LiBe⁶⁺ at a bond length of 0.6: bounding the mean inverse distance from the nucleus of charge 4 from both sides by a moment bootstrap

An electron moves around two fixed nuclei on the z axis: A, of charge 4, at z = −0.3, and B, of charge 3, at z = 0.3. Its distances are a from A and b from B. E is the ground-state energy. In atomic units, without the constant Coulomb energy between A and B,
  H = −∇²/2 + V, with V = −4/a − 3/b.
Take it as known from a trial state that E ≤ −13.56812. The trial state's other means are not bounds, however. The task is to bound the mean inverse distance from the nucleus of charge 4 in the exact state, without a basis set.

The configurations are |a − b| ≤ 0.6 ≤ a + b. Let c = (a² + b² − 0.36)/(2ab), the cosine of the angle between the directions to A and B. The lowest state is unique and has no nodes, so it is a function of a and b. With Δ = ∇²,
  |∇a|² = 1, |∇b|² = 1, ∇a·∇b = c, Δa = 2/a, Δb = 2/b.
The quantity to bound is the mean of O = 1/a. In the trial state, which comes from a large variational calculation, this mean is about 3.68 (computed).

Let ψ be the lowest state, ⟨X⟩ the mean of X with weight |ψ|², and g = ∇ ln ψ. For any function f, ⟨f(H − E)⟩ = 0, which after integrating by parts reads
  ⟨f|g|²/2 + f(V − E) − Δf/4⟩ = 0.
For any vector field Y, integrating by parts gives
  ⟨Y·g + div Y/2⟩ = 0,
where div(h∇v) = ∇h·∇v + hΔv. Here Y and ∇f must stay bounded near the charges, have no jumps, and grow at most like a power, so that no boundary term is left. The bootstrap keeps a few of these identities, forgets that they come from a wave function, and allows any probability distribution of the configuration and of g that satisfies them. The bound is the most extreme mean of any allowed distribution. An identity that this distribution already satisfies can't improve it alone. One that it violates may not either, if other distributions tie with it. To prove a bound, add the identities with multipliers, so that f and Y become sums. Completing the square in g gives
  ⟨f(V − E) − Δf/4 + div Y/2 − |Y|²/(2f)⟩ ≤ 0, provided that f ≥ 0.
As f ≥ 0, this stays true with E raised to −13.56812. Call the function in these brackets U. Then if O + U ≥ C everywhere, ⟨O⟩ ≥ C, and if O − U ≤ C everywhere, ⟨O⟩ ≤ C. “Proved” means that this was verified rigorously for all configurations by Bernstein subdivision. Proved bounds are rounded outwards. Limits are for ε → 0⁺, and a vanishing probability can still add to a mean that is large there. The distributions are rounded, so they meet even the kept identities only to within about 3% of their terms.

Each round scans a list of 27 simple identities for single additions, taking each f with its matching Y. It also looks for groups, by adding all the identities up to some degree and, if they gain, dropping the least useful in turn. It sets aside additions that gain too little, are numerically doubtful, or would bring more than 6 new identities or 14 in all. Of the rest it keeps the one with the largest estimate of ln(old gap/new gap)/(n + 1), even if another has a better bound. Here n is the number of identities added, and the gap is to the trial state's mean of O. Any other additions shown are picked afterwards, and only if their bounds are worse and don't nearly tie. The tests on the distributions also come afterwards, and play no part in the choice.

First the lower bound. Start with (1), (2) and (3):
  (1) f = 1: ⟨|g|²⟩/2 − 4⟨1/a⟩ − 3⟨1/b⟩ − E = 0.
  (2) Y = ∇a: ⟨∇a·g⟩ + ⟨1/a⟩ = 0.
  (3) Y = ∇b: ⟨∇b·g⟩ + ⟨1/b⟩ = 0.
With f = 0.25 and Y = 0.75∇b, ⟨O⟩ ≥ 2.26 is proved.
The allowed distribution with the smallest ⟨O⟩ is about this one (computed), which no wave function has:
  probability 0.88 at a = 0.5, b = 1.1 (on the axis, on the side of A), with g = −3∇b
  probability 0.12 at a = 0.25, b = 0.35 (between A and B, on the side of A), with g = −3∇b
  probability 1.9ε at a = 0.6 + ε, b = ε (at B), with g = −3∇b
  probability 0.023ε at a = ε, b = 0.6 + ε (at A), with g = −3∇b

Round 1. Some of the candidate identities, tested on this distribution with E = −13.56812:
  (4) f = a: ⟨a|g|²⟩/2 − ⟨1/a⟩/2 − 4 − 3⟨a/b⟩ − E⟨a⟩ = 0.
    Here the left side is 2.12 − 1.13 − 4.00 − 4.88 + 6.38 ≈ −1.51.
  (5) Y = a∇a: ⟨a∇a·g⟩ + 3/2 = 0.
    Here the left side is −1.23 + 1.50 ≈ 0.27.
  (6) Y = a∇b: ⟨a∇b·g⟩ + ⟨a/b⟩ + ⟨c⟩/2 = 0.
    Here the left side is −1.41 + 1.63 + 0.38 ≈ 0.60.
  (7) f = b: ⟨b|g|²⟩/2 − ⟨1/b⟩/2 − 3 − 4⟨b/a⟩ − E⟨b⟩ = 0.
    Here the left side is 4.5 − 1.5 − 3.0 − 8.5 + 13.7 ≈ 5.2.
  (8) Y = b∇a: ⟨b∇a·g⟩ + ⟨b/a⟩ + ⟨c⟩/2 = 0.
    Here the left side is −2.78 + 2.12 + 0.38 ≈ −0.28.
  (9) Y = b∇b: ⟨b∇b·g⟩ + 3/2 = 0.
    Here the left side is −3.03 + 1.50 ≈ −1.53.
  (10) f = ab: ⟨ab|g|²⟩/2 − ⟨a/b⟩/2 − ⟨b/a⟩/2 − 3⟨a⟩ − 4⟨b⟩ − ⟨c⟩/2 − E⟨ab⟩ = 0.
    Here the left side is 2.23 − 0.81 − 1.06 − 1.41 − 4.04 − 0.38 + 6.71 ≈ 1.24.
  (11) Y = ab∇a: ⟨ab∇a·g⟩ + 3⟨b⟩/2 + ⟨ac⟩/2 = 0.
    Here the left side is −1.42 + 1.52 + 0.21 ≈ 0.31.
  (12) Y = ab∇b: ⟨ab∇b·g⟩ + 3⟨a⟩/2 + ⟨bc⟩/2 = 0.
    Here the left side is −1.48 + 0.71 + 0.46 ≈ −0.31.
  (13) f = a²: ⟨a²|g|²⟩/2 − 3/2 − 3⟨a²/b⟩ − 4⟨a⟩ − E⟨a²⟩ = 0.
    Here the left side is 1.02 − 1.50 − 2.72 − 1.88 + 3.09 ≈ −1.99.
  (14) Y = a²∇a: ⟨a²∇a·g⟩ + 2⟨a⟩ = 0.
    Here the left side is −0.638 + 0.940 ≈ 0.302.
  (15) Y = a²∇b: ⟨a²∇b·g⟩ + ⟨a²/b⟩ + ⟨ac⟩ = 0.
    Here the left side is −0.683 + 0.905 + 0.410 ≈ 0.632.
Adding identities to those kept so far would give (computed):
  (4), (5) and (6): ⟨O⟩ ≥ 2.53
  (7), (8) and (9): no gain (meaning under about 1% of what is left to gain)
  (4), (6) and (9): ⟨O⟩ ≥ 2.86
  (10), (11) and (12): no gain
  (13), (14) and (15): ⟨O⟩ ≥ 2.39
Keep (4), (6) and (9). Leaving one of them out would give, for example (computed):
  (4) and (9) alone: no gain
  (4) and (6) alone: ⟨O⟩ ≥ 2.53
With f = 0.336 + 0.47a and Y = 0.94∇a + (0.3 + 2.6a − 0.24b)∇b, ⟨O⟩ ≥ 2.85 is proved.
The allowed distribution with the smallest ⟨O⟩ is about this one (computed), which no wave function has:
  probability 0.453 at a = 0.361, b = 0.795 (on the side of A), with g = −1.86∇a − 2.07∇b
  probability 0.27 at a = 0.21, b = 0.39 (between A and B, on the side of A), with g = −2.16∇a − 1.73∇b
  probability 0.21 at a = 0.88, b = 0.28 (on the axis, on the side of B), with g = −1.25∇a − 3.36∇b
  probability 0.067 at a = 0.835, b = 0.235 (on the axis, on the side of B), with g = −1.29∇a − 3.31∇b
  probability 0.36ε at a = 0.6 + ε, b = ε (at B), with g = −1.52∇a − 3.01∇b

Round 2. Some of the candidate identities, tested on this distribution with E = −13.56812:
  (8) as above.
    Here the left side is −1.58 + 1.58 + 0.16 ≈ 0.16.
  (10) as above.
    Here the left side is 1.55 − 0.73 − 0.79 − 1.38 − 2.16 − 0.16 + 2.94 ≈ −0.73.
  (11) as above.
    Here the left side is −0.739 + 0.810 + 0.149 ≈ 0.220.
  (12) as above.
    Here the left side is −0.728 + 0.691 + 0.111 ≈ 0.074.
  (13) as above.
    Here the left side is 2.61 − 1.50 − 3.04 − 1.84 + 3.80 ≈ 0.03.
  (14) as above.
    Here the left side is −1.17 + 0.92 ≈ −0.25.
  (15) as above.
    Here the left side is −1.16 + 1.01 + 0.30 ≈ 0.15.
Adding identities to those kept so far would give (computed):
  (8): ⟨O⟩ ≥ 2.95
  (10), (11) and (12): ⟨O⟩ ≥ 3.03
  (13), (14) and (15): ⟨O⟩ ≥ 3.14
Keep (13), (14) and (15). Leaving one of them out would give, for example (computed):
  (13) and (14) alone: ⟨O⟩ ≥ 2.90
With f = 0.832 − 0.28a + 1.25a² and Y = (2.19 + 0.6a²)∇a + (0.83 + 1.2a − 0.6b + 5a²)∇b, ⟨O⟩ ≥ 3.12 is proved.
The allowed distribution with the smallest ⟨O⟩ is left out, because once rounded it would make an addition that gains look useless.

Round 3. Adding identities to those kept so far would give (computed):
  (8): ⟨O⟩ ≥ 3.22
  (10), (11) and (12): ⟨O⟩ ≥ 3.47
  (5): ⟨O⟩ ≥ 3.27
  (7) and (8): ⟨O⟩ ≥ 3.25
Keep (10), (11) and (12). Leaving one of them out would give, for example (computed):
  (10) and (12) alone: ⟨O⟩ ≥ 3.27
  (10) and (11) alone: ⟨O⟩ ≥ 3.27
With f = 1.2102 + 1.157a + 0.7a² − 0.44ab and Y = (4.35 − a² + 5ab)∇a + (0.906 + 6.9a − 0.064b + 4a² − 7ab)∇b, ⟨O⟩ ≥ 3.46 is proved.
The allowed distribution with the smallest ⟨O⟩ is about this one (computed), which no wave function has:
  probability 0.367 at a = 0.294, b = 0.617 (on the side of A), with g = −3.38∇a − 1.29∇b
  probability 0.23 at a = 0.684, b = 0.255 (on the side of B), with g = −2.11∇a − 2.78∇b
  probability 0.16 at a = 0.22, b = 0.38 (between A and B, on the side of A), with g = −3.23∇a − 1.37∇b
  probability 0.12 at a = 0.75, b = 1.06 (on the side of A), with g = −3.66∇a − 1.27∇b
  probability 0.1 at a = 0.104, b = 0.704 (on the axis, on the side of A), with g = −3.6∇a − 0.85∇b
  probability 0.023 at a = 0.5, b = 0.1 (between A and B, on the side of B), with g = −2.24∇a − 2.57∇b

Round 4. Some of the candidate identities, tested on this distribution with E = −13.56812:
  (8) as above.
    Here the left side is −2.08 + 1.98 + 0.12 ≈ 0.02.
  (5) as above.
    Here the left side is −1.49 + 1.50 ≈ 0.01.
Adding identities to those kept so far would give (computed):
  (8): ⟨O⟩ ≥ 3.474
  (5): ⟨O⟩ ≥ 3.506
Keep (5). With f = 0.7447 + 1.542a + 0.29a² − 0.28ab and Y = (2.67 + 3a − 3a² + 3.6ab)∇a + (0.634 + 5.2a − 0.04b + 4.4a² − 5ab)∇b, ⟨O⟩ ≥ 3.501 is proved.

Now the upper bound. Start with (1), (2) and (3).
With f = 0.2 and Y = 1.8∇a + 0.6∇b, ⟨O⟩ ≤ 11.7 is proved.
The allowed distribution with the largest ⟨O⟩ is about this one (computed), which no wave function has:
  probability 1 at a = 0.5, b = 1.1 (on the axis, on the side of A), with g = −9∇a − 3∇b
  probability 11ε at a = 0.6 + ε, b = ε (at B), with g = −9∇a − 3∇b
  probability 9.7ε at a = ε, b = 0.6 + ε (at A), with g = −9∇a − 3∇b

Round 1. Some of the candidate identities, tested on this distribution with E = −13.56812:
  (7) as above.
    Here the left side is 79.2 − 6.0 − 3.0 − 32.1 + 14.9 ≈ 53.0.
  (5) as above.
    Here the left side is −6.00 + 1.50 ≈ −4.50.
  (8) as above.
    Here the left side is −13.2 + 8.0 + 0.5 ≈ −4.7.
  (9) as above.
    Here the left side is −13.2 + 1.5 ≈ −11.7.
  (4) as above.
    Here the left side is 36.0 − 5.9 − 4.0 − 21.2 + 6.8 ≈ 11.7.
  (6) as above.
    Here the left side is −6.00 + 7.05 + 0.50 ≈ 1.55.
Adding identities to those kept so far would give (computed):
  (7), (8) and (9): ⟨O⟩ ≤ 5.6
  (5), (7) and (8): ⟨O⟩ ≤ 4.8
  (4), (5) and (6): ⟨O⟩ ≤ 6.1
Keep (5), (7) and (8). Leaving one of them out would give, for example (computed):
  (5) and (7) alone: ⟨O⟩ ≤ 11.1
  (7) and (8) alone: ⟨O⟩ ≤ 6.8
With f = 0.035 + 1.09b and Y = (0.17 − 0.33a + 6b)∇a + 0.86∇b, ⟨O⟩ ≤ 4.82 is proved.
The allowed distribution with the largest ⟨O⟩ is about this one (computed), which no wave function has:
  probability 0.45 at a = 0.157, b = 0.683 (on the side of A), with g = −5.41∇a − 1.1∇b
  probability 0.24 at a = 0.633, b = 0.115 (on the side of B), with g = −4.06∇a − 5.36∇b
  probability 0.2 at a = 0.146, b = 0.683 (on the side of A), with g = −5.41∇a − 1.1∇b
  probability 0.11 at a = 0.545, b = 0.055 (between A and B, on the side of B), with g = −3.37∇a − 9.06∇b
  probability 0.057ε at a = 1/ε, b = 1/ε + 0.6 (far away, on the axis, on the side of A), with g = −5.2∇a

Round 2. Some of the candidate identities, tested on this distribution with E = −13.56812:
  (10) as above.
    Here the left side tends to +∞.
  (11) as above.
    Here the left side tends to −∞.
  (12) as above.
    Here the left side tends to −∞.
  (4) as above.
    Here the left side is 8.29 − 2.41 − 4.00 − 7.67 + 5.00 ≈ −0.79.
  (6) as above.
    Here the left side is −2.12 + 2.56 + 0.19 ≈ 0.63.
  (13) as above.
    Here the left side tends to +∞.
  (14) as above.
    Here the left side tends to −∞.
  (15) as above.
    Here the left side tends to −∞.
  (9) as above.
    Here the left side is −2.50 + 1.50 ≈ −1.00.
Adding identities to those kept so far would give (computed):
  (10), (11) and (12): ⟨O⟩ ≤ 4.78
  (4) and (6): ⟨O⟩ ≤ 4.28
  (13), (14) and (15): ⟨O⟩ ≤ 4.55
  (4) and (9): ⟨O⟩ ≤ 4.24
Keep (4) and (9). Leaving one of them out would give, for example (computed):
  (4) alone: ⟨O⟩ ≤ 4.43
  (9) alone: ⟨O⟩ ≤ 4.63
With f = 0.63 − 0.8a + 0.8b and Y = (2.37 − 3.9a + 4.5b)∇a + (1.24 − 0.6b)∇b, ⟨O⟩ ≤ 4.25 is proved.

Round 3. Adding identities to those kept so far would give (computed):
  (10), (11) and (12): ⟨O⟩ ≤ 4.08
  (6): no gain
  (13), (14) and (15): ⟨O⟩ ≤ 3.92
Keep (13), (14) and (15). Leaving one of them out would give, for example (computed):
  (13) and (15) alone: ⟨O⟩ ≤ 4.05
With f = 1.377 − 2.7a + 0.43b + 1.42a² and Y = (4.42 − 10.4a + 3b + 6a²)∇a + (1.4 − 0.8b − 0.5a²)∇b, ⟨O⟩ ≤ 3.94 is proved.
The allowed distribution with the largest ⟨O⟩ is about this one (computed), which no wave function has:
  probability 0.573 at a = 0.278, b = 0.596 (on the side of A), with g = −3.81∇a − 0.89∇b
  probability 0.22 at a = 0.62, b = 0.76 (on the side of A), with g = −4.44∇a − ∇b
  probability 0.11 at a = 0.47, b = 0.13 (between A and B, on the side of B), with g = −2.61∇a − 2.48∇b
  probability 0.075 at a = 0.06, b = 0.66 (on the axis, on the side of A), with g = −3.86∇a − 0.58∇b
  probability 0.022 at a = 0.9, b = 0.3 (on the axis, on the side of B), with g = −3.63∇a − 3.34∇b

Round 4. Some of the candidate identities, tested on this distribution with E = −13.56812:
  (10) as above.
    Here the left side is 2.34 − 0.46 − 1.18 − 1.12 − 2.32 − 0.13 + 2.91 ≈ 0.04.
  (11) as above.
    Here the left side is −0.962 + 0.869 + 0.047 ≈ −0.046.
  (12) as above.
    Here the left side is −0.615 + 0.558 + 0.112 ≈ 0.055.
  (6) as above.
    Here the left side is −0.949 + 0.917 + 0.126 ≈ 0.094.
  (16) f = b²: ⟨b²|g|²⟩/2 − 3/2 − 4⟨b²/a⟩ − 3⟨b⟩ − E⟨b²⟩ = 0.
    Here the left side is 3.76 − 1.50 − 5.95 − 1.74 + 4.98 ≈ −0.45.
  (17) Y = b²∇a: ⟨b²∇a·g⟩ + ⟨b²/a⟩ + ⟨bc⟩ = 0.
    Here the left side is −1.62 + 1.49 + 0.22 ≈ 0.09.
  (18) Y = b²∇b: ⟨b²∇b·g⟩ + 2⟨b⟩ = 0.
    Here the left side is −1.00 + 1.16 ≈ 0.16.
Adding identities to those kept so far would give (computed):
  (10), (11) and (12): ⟨O⟩ ≤ 3.821
  (6): ⟨O⟩ ≤ 3.875
  (16), (17) and (18): ⟨O⟩ ≤ 3.873
  (17): ⟨O⟩ ≤ 3.903
Keep (10), (11) and (12). Leaving one of them out would give, for example (computed):
  (10) and (11) alone: ⟨O⟩ ≤ 3.828
  (10) and (12) alone: ⟨O⟩ ≤ 3.893
With f = 1.2696 − 2.45a + 0.965b + 1.3a² − 0.74ab and Y = (4.15 − 9.2a + 4.7b + 5.3a² − 3.6ab)∇a + (1.497 − 0.5b − 0.8a² + 0.3ab)∇b, ⟨O⟩ ≤ 3.826 is proved.

Together, 3.501 ≤ ⟨O⟩ ≤ 3.826.